Rabi-coupled bosons on the checkerboard lattice at filling 1

Each site of the infinite checkerboard lattice (a square lattice with both diagonals in every second square) holds any number of bosons a and b, with n = n_a + n_b. A site has 4 square bonds and 2 diagonal bonds.
H = −Σ_square K_ij − Σ_diagonal K_ij + Σ u_i, with K_ij = a_i†a_j + b_i†b_j + h.c. and u = 6n_a(n_a − 1) + 6n_b(n_b − 1) − 6n_a n_b − (a†b + b†a).
Bound e, the lowest energy per site at mean density ⟨n⟩ = 1.

Bounds and percentage ranges are rounded outwards (lower ends down, upper ends up). Gaps and other percentages come from the printed numbers.

Anderson's bound writes H as a sum of overlapping cluster Hamiltonians h, each at least its lowest level. A chemical potential handles the density: replacing u by v = u + 6.2n shifts e by 6.2. Each h conserves N = Σ n, so small N can be diagonalized (levels at or near the minimum are rounded down, to certified floors). For the tail of large N, h is bounded by a sum of one-site floors, since ±K_ij ≤ n_i + n_j, and minimizing over the composition, with a†b + b†a ≤ n, gives u ≥ (3/2)n² − 7n.
A square bond has h = −K₁₂ + (1/6)(v₁ + v₂). On |b, b⟩, |a, b⟩, |a, a⟩, |b², 0⟩, |ab, 0⟩, |a², 0⟩ (symmetrized) it is [31/15, −(1/6)√2, 0, −2, 0, 0; −(1/6)√2, 31/15, −(1/6)√2, 0, −2, 0; 0, −(1/6)√2, 31/15, 0, 0, −2; −2, 0, 0, 61/15, −(1/6)√2, 0; 0, −2, 0, −(1/6)√2, 16/15, −(1/6)√2; 0, 0, −2, 0, −(1/6)√2, 61/15]. For N = 0…5 the lowest levels are 0, −0.133, −0.5672, −0.523, −0.566, −0.122, and none is below 0.354 from there to N = 8. For whole n the floor is 0.25n² − (17/15)n ≥ n − 68/15 on each end, so h ≥ N − 136/15, which is at least −0.0667 from N = 9 on.
A diagonal bond has the same h as a square bond.
So e ≥ −6.2 + 2 × (−0.5672) − 0.5672 ≥ −7.902.

Trial states bound e from above. The best Gutzwiller product of one-site states that was found has probabilities P(0), P(1), … ≈ 0.347, 0.370, 0.226, 0.050, 0.006, 0.001, <0.001, … with |⟨a⟩| = 0.67 and |⟨b⟩| = 0.67. From its unrounded amplitudes, on-site energy −1.5467 and hopping −5.3522 give e ≤ −6.898. Products of clusters of 2 sites, holding 1/4 of the square bonds, give −6.907.

In the table, a cluster's bonds first have equal weights within a class, each with its share of its ends. Then each u, n and bond gets its own weight. The chemical potential is optimized for every entry. Sectors up to the listed N (lower for a row's smaller clusters) are certified one by one, on symmetric states, which hold the lowest level by Perron–Frobenius. A 4-clique is four mutually bonded sites. Gaps from the reweighted bounds to −6.907 are relative to T = 5.35, the size of the hopping energy in the cluster product.
clusters | sites | N ≤ | states in the largest sector | e ≥ (equal) | e ≥ (reweighted) | gap | seconds
bonds | 2, 2 | 18 | 670 | −7.902 | −7.902 | 19% | 0.6
pairs of adjacent bonds of one class | 3, 3 | 14 | 5916 | −7.357 | −7.350 | 8.3% | 2
triangles | 3 | 14 | 5916 | −7.327 | −7.327 | 7.9% | 0.6
4-rings + diagonal bonds | 4, 2 | 18 | 62799 | −7.482 | −7.447 | 10% | 14
4-cliques | 4 | 18 | 62799 | −7.240 | −7.240 | 6.2% | 9

At the optimum the 4-site cluster has N = 4, and P(n) ≈ 0.322, 0.395, 0.246, 0.035, 0.002, <0.001, …, against 0.347, 0.370, 0.226, 0.050, 0.006, 0.001, <0.001, … in the cluster product. Thus −7.240 ≤ e ≤ −6.907, and the Gutzwiller bound is too high by 0.16% to 6.4% of T.

With the hopping scaled by s, using reweighted triangles:
s | e ≥ | Gutzwiller e ≤
1/4 | −3.556 | −3.332
1/2 | −4.651 | −4.359
3/4 | −5.951 | −5.587
5/4 | −8.740 | −8.256
3/2 | −10.176 | −9.643
2 | −13.089 | −12.474
As e is concave in s, the true hopping energy at s = 1 is at least (−13.089 + 6.907)/1 = −6.182 and at most (−6.907 + 4.651)/0.5 = −4.512.